How much frustration a ferromagnet on the J₁–J₂–J₃ triangular lattice survives, J = (−1, −0.5, J₃)

Spins 1/2 sit on the infinite J₁–J₂–J₃ triangular lattice. Its 2D cell has one site (A), and A(1,0) is A shifted by (1,0) cells. Each cell's nine bonds form three symmetry classes:
class 1, J₁ = −1: A–A(1,0), A–A(0,1), A–A(1,−1) (first neighbours, making a connected net)
class 2, J₂ = −0.5: A–A(1,1), A–A(2,−1), A–A(1,−2) (second neighbours, making separate nets)
class 3, J₃ > 0: A–A(2,0), A–A(0,2), A–A(2,−2) (third neighbours, making separate nets)
H = Σ J Sᵢ·Sⱼ counts each bond once, with ħ = 1. Bound J₃*, the largest J₃ at which the fully polarized state is a ground state.

Bounds are rounded outwards (lower ones down, upper ones up), and a tiny safety margin can shift even round values. Gaps and percentages come from the printed bounds.

Let p₁, p₂, p₃ average the singlet projector Π = 1/4 − S·S by class. A cell's energy exceeds the polarized state's by 3p₁ + 1.5 p₂ − 3J₃p₃. Three spins obey aΠ₁₂ + bΠ₂₃ ≥ Π₁₃/(1/a + 1/b) for a, b > 0, like conductances in series. The path A–A(2,−1)–A(2,0) spans a class-3 bond. Sharing each ferromagnetic coupling among that path's symmetry copies gives 1 to its one class-1 bond and 1/2 to its one class-2 bond. So J₃* ≥ 1/(1 + 2) = 1/3.

To test magnons of long wavelength, tilt the spins by small angles proportional to u = 0 on A, growing by 1 and 0 per cell along the axes. A bond's Π is then proportional to (Δu)², and by class Σ(Δu)² is 2 × 1² = 2, 2 × 1² + 2² = 6 and 2 × 2² = 8. So J₃* ≤ (2 + 0.5 × 6)/8 = 5/8 = 0.625.

Each of these optimized states lies below the polarized one for J₃ over its entry, by interval arithmetic.
state | J₃* ≤
17 unentangled spins, repeated by (8,−9) (1,1), with p₃ = 0.12 | 0.665
one 13-site cluster, repeated by (6,−7) (1,1), with p₃ = 0.20 | 0.677
one 13-site cluster joined by three 4-site gates, repeated by (6,−7) (1,1), with p₃ = 0.20 | 0.673
A search for compact bound states of two, three or four magnons found none that beats one magnon.

Spread the coefficients of 3p₁ + 1.5 p₂ − 3J₃p₃ over a cluster to make an operator W, perhaps with added terms whose weights cancel over equivalent places. If W ≥ 0, then summing its symmetry copies shows that no state lies below the polarized one, so J₃* ≥ J₃. Here are six of 50 clusters tried with tuned weights, each the best trade-off of bound and simplicity in its size range, except II, picked as a weaker contrast:
I, a 5-site simplex: A, A(1,0), A(−1,0), A(0,−1), A(1,−2)
II, A with six of its 18 neighbours: A, A(1,0), A(−1,0), A(0,1), A(0,−1), A(1,−1), A(−1,1)
III, a tetrahedron with four of its 26 neighbours: A, A(1,0), A(0,1), A(1,1), A(2,0), A(1,−1), A(−1,1), A(0,2)
IV, a 6-site simplex with five of its 30 neighbours: A, A(1,0), A(−1,0), A(0,−1), A(1,−1), A(1,−2), A(−1,−2), A(−1,−1), A(0,−2), A(−1,1), A(2,−2)
V, A with twelve of its 18 neighbours: A, A(1,0), A(−1,0), A(0,1), A(0,−1), A(1,−1), A(−1,1), A(1,1), A(−1,−1), A(2,−1), A(−2,1), A(1,−2), A(−1,2)
VI, a 5-site simplex with ten of its 30 neighbours: A, A(1,0), A(−1,0), A(0,1), A(0,−1), A(1,−1), A(−1,1), A(1,1), A(−1,−1), A(2,−2), A(−2,2), A(2,−1), A(−2,1), A(1,−2), A(−1,2)
The table has the best J₃ at which a search by Newton's method certified each, to 0.001, with the number of free weights in brackets.
cluster | sites | equal weights | tuned weights | added pair terms | added four-site terms | gap relative to 0.625 | seconds
I | 5 | 0.415 | 0.543 (3) | none free | 0.543 (4) | 13% | 0.1
II | 7 | 0.374 | 0.374 (1) | none free | none free | 40% | <0.1
III | 8 | 0.450 | 0.563 (6) | none free | 0.575 (26) | 8.0% | 0.8
IV | 11 | 0.493 | 0.590 (21) | 0.590 (25) | not run | 5.6% | 2
V | 13 | 0.554 | 0.605 (5) | none free | not run | 3.2% | 3
VI | 15 | 0.518 | 0.610 (19) | 0.611 (26) | not run | 2.2% | 31

At J₃ = 0.6, number the sites of V from 1 to 13 and share out these weights evenly:
Π, class 1, total 3: 0.28 over 1–2, 1–3, 1–4, 1–5, 1–6, 1–7; 1.13 over 2–4, 2–6, 3–5, 3–7, 4–7, 5–6; 1.59 over 2–8, 2–10, 3–9, 3–11, 4–8, 4–13, 5–9, 5–12, 6–10, 6–12, 7–11, 7–13
Π, class 2, total 1.5: 0.39 over 1–8, 1–9, 1–10, 1–11, 1–12, 1–13; 1.11 over 2–5, 2–7, 3–4, 3–6, 4–6, 5–7; 0 over 8–10, 8–13, 9–11, 9–12, 10–12, 11–13
Π, class 3, total −1.8: −0.54 over 2–3, 4–5, 6–7; −1.26 over 2–12, 2–13, 3–12, 3–13, 4–10, 4–11, 5–10, 5–11, 6–8, 6–9, 7–8, 7–9
Interval Cholesky factorization proves W ≥ 0.0036 outside the polarized multiplet, where it vanishes, so J₃* ≥ 0.6. The table's 0.605 comes from a separate certificate at that J₃, with the weights tuned to seven decimals.

The best lower bound is the table's entry for VI with added pair terms, whose certificate isn't printed. So 0.611 ≤ J₃* ≤ 0.625. Cluster VI closes 95% of the distance from 1/3 to 0.625. No state tried beats the single magnon's 0.625, but the bounds leave room for one.